The saturation field of the extended Hubbard model on the honeycomb lattice

Spin-½ electrons move on an infinite two-dimensional lattice with sites A and B in each cell. Each cell's bonds, with the far end's cell offset in brackets, are A–B, B–A(1,0), B–A(0,1). Each site has three bonds.

  H = Σ_bonds [−t T_ij + V q_i q_j] + Σ_sites (U/2) q_i²,

with T_ij = Σ_σ (c†_iσ c_jσ + h.c.) and q_i = n_i − 1. Here t = 1, V = 0.5 and U = 6. There is n = 1 electron per site. A field adds −ω times the total Sᶻ. What is the least ω = ω_c at which the state with all spins up is a ground state?

Bounds are rounded outwards (lower ones down, upper ones up), and Lanczos's values of Δ up. Percentages come from the printed bounds.

A lower bound on ω_c. The polarized state cannot hop, and is an eigenstate of H with energy 0 per site. If one flipped spin changes H by Δ, a dilute gas of them wins for ω < −Δ. Apply S⁻_A − S⁻_B, summed over the cells R with phase exp(ik·R) at k = (0, 0). Lanczos's recursion from this state has the diagonal elements 0, 5.5, 6, 6, 6 and squared couplings 12, 8, 12, 20/3. Two vectors give Δ = 2.75 − √(7.5625 + 12) ≤ −1.6729, and further ones −1.8840, −1.9377 and −1.9457.
A larger basis has every configuration, up to translation, that H reaches in a few steps from a flip within one site. With 128 of them, the lowest Δ is about −1.948 at k = (0, 0), −1.723 at (0, π/2), −1.342 at (0, π), −1.653 at (π/3, −π/3), −1.039 at (2π/3, −2π/3), −1.571 at (2π/3, 2π/3) and −1.349 at (π, π/2). At k = (0, 0) the proved bounds are:
steps | configurations | ω_c is at least
1 | 8 | 1.6729
2 | 20 | 1.8840
3 | 38 | 1.9377
4 | 62 | 1.9460
6 | 128 | 1.9483
9 | 272 | 1.9484
Going on to 470 configurations adds nothing at this precision.
The flip can also fall apart. A hole at k = (0, 0) changes H by at most 0.0000, and a distant down electron at k = (0, 0) by at most 0.0000, which together prove nothing.

An upper bound. Spread the terms of one cell of H − ωSᶻ over equivalent places in a cluster operator h. The whole is then a positive sum of symmetric copies of h, so if all spins up is lowest in each, it is an exact ground state. The table has the least ω for which this was proved, with each type of term's total shared equally and with the shares optimized. All sites are equivalent. Sites are named by position, so B10 is site B of cell (1,0).
row | sites | bonds | equal weights | optimized | excess over 1.9484 | seconds
(a) | A00 B00 | 1 | 4.159 | 4.159 | 113% | <0.1
(b) | A00 B00 A01 | 2 | 3.912 | 3.265 | 68% | <0.1
(c) | A00 B00 A01 A10 | 3 | 4.196 | 2.795 | 43% | <0.1
(d) | A01 B01 A10 B10 A11 | 4 | 3.537 | 2.781 | 43% | 0.3
(e) | A00 B00 A01 B01 A10 | 4 | 3.987 | 2.594 | 33% | 0.3
(f) | B00 A01 B01 A10 B10 A11 | 6 | 2.720 | 2.720 | 40% | 0.5
(g) | A01 B01 A02 B10 A11 B11 | 5 | 4.076 | 2.413 | 24% | 0.7
(h) | A00 B00 A01 B01 A10 B10 A11 | 7 | 2.969 | 2.445 | 25% | 3
(i) | A01 B01 A02 B02 B10 A11 B11 | 6 | 3.968 | 2.349 | 21% | 4

Row (a), with sites numbered from 1 as listed, has bonds 12. At ω = 4.16, take
  h = −3 T_12 + 6(q_1² + q_2²)/2 + 1.5 q_1 q_2 − 8.32(Sᶻ_1 + Sᶻ_2)/2.
All spins up has −4.16. With Sᶻ lower by ½, 1, 3/2, … the lowest levels exceed that by about 2.08, 0.002, 6.24, 8.32. So ω_c ≤ 4.16. The table's 4.159 has a separate certificate, not shown, with less rounded coefficients.

Row (b) has bonds 12 23. At ω = 3.27, take
  h = −3(T_12 + T_23)/2 + 1.368(q_1² + q_3²)/2 + 4.632 q_2² + 1.5(q_1 q_2 + q_2 q_3)/2 − 3.272(Sᶻ_1 + Sᶻ_3)/2 − 3.268 Sᶻ_2.
All spins up has −3.27. The levels exceed that by about 0.69, 0.004, 1.14, 1.46, 5.34, 6.54. So ω_c ≤ 3.27. The table's 3.265 has a separate certificate.

Row (e) has bonds 12 23 25 34. At ω = 2.6, take
  h = −1.049(T_12 + T_25)/2 − 1.291 T_23 − 0.66 T_34 + 0.816(q_1² + q_5²)/2 + 3.724 q_2² + 1.518 q_3² − 0.058 q_4² + 2.885(q_1 q_2 + q_2 q_5)/2 − 0.141 q_2 q_3 − 1.244 q_3 q_4 − 0.912(Sᶻ_1 + Sᶻ_5)/2 − 2.026 Sᶻ_2 − 1.689 Sᶻ_3 − 0.573 Sᶻ_4.
All spins up has −2.6. The levels exceed that by about 0.003, 0.003, 0.08, 0.29, 0.45, 0.66, 1.39, 1.97, 4.39, 5.20. So ω_c ≤ 2.6. The table's 2.594 has a separate certificate.

Row (g) has bonds 12 23 25 45 56. At ω = 2.42, take
  h = −0.966(T_12 + T_23 + T_45 + T_56)/4 − 2.034 T_25 + 0.471(q_1² + q_3² + q_4² + q_6²)/4 + 5.529(q_2² + q_5²)/2 + 4.599(q_1 q_2 + q_2 q_3 + q_4 q_5 + q_5 q_6)/4 − 3.099 q_2 q_5 − 0.774(Sᶻ_1 + Sᶻ_3 + Sᶻ_4 + Sᶻ_6)/4 − 4.066(Sᶻ_2 + Sᶻ_5)/2.
All spins up has −2.42. The levels exceed that by about 0.14, 0.003, 0.09, 0.10, 0.006, 0.07, 0.34, 0.44, 1.04, 1.11, 4.33, 4.84. So ω_c ≤ 2.42. The table's 2.413 has a separate certificate.

Row (i) is best, and equal weights reach only 2.72. Result: 1.9484 ≤ ω_c ≤ 2.349. So no larger complex can lie more than 0.4006 per flip below the best of the trial states. The upper bound comes from row (i), by a separate certificate that is not shown.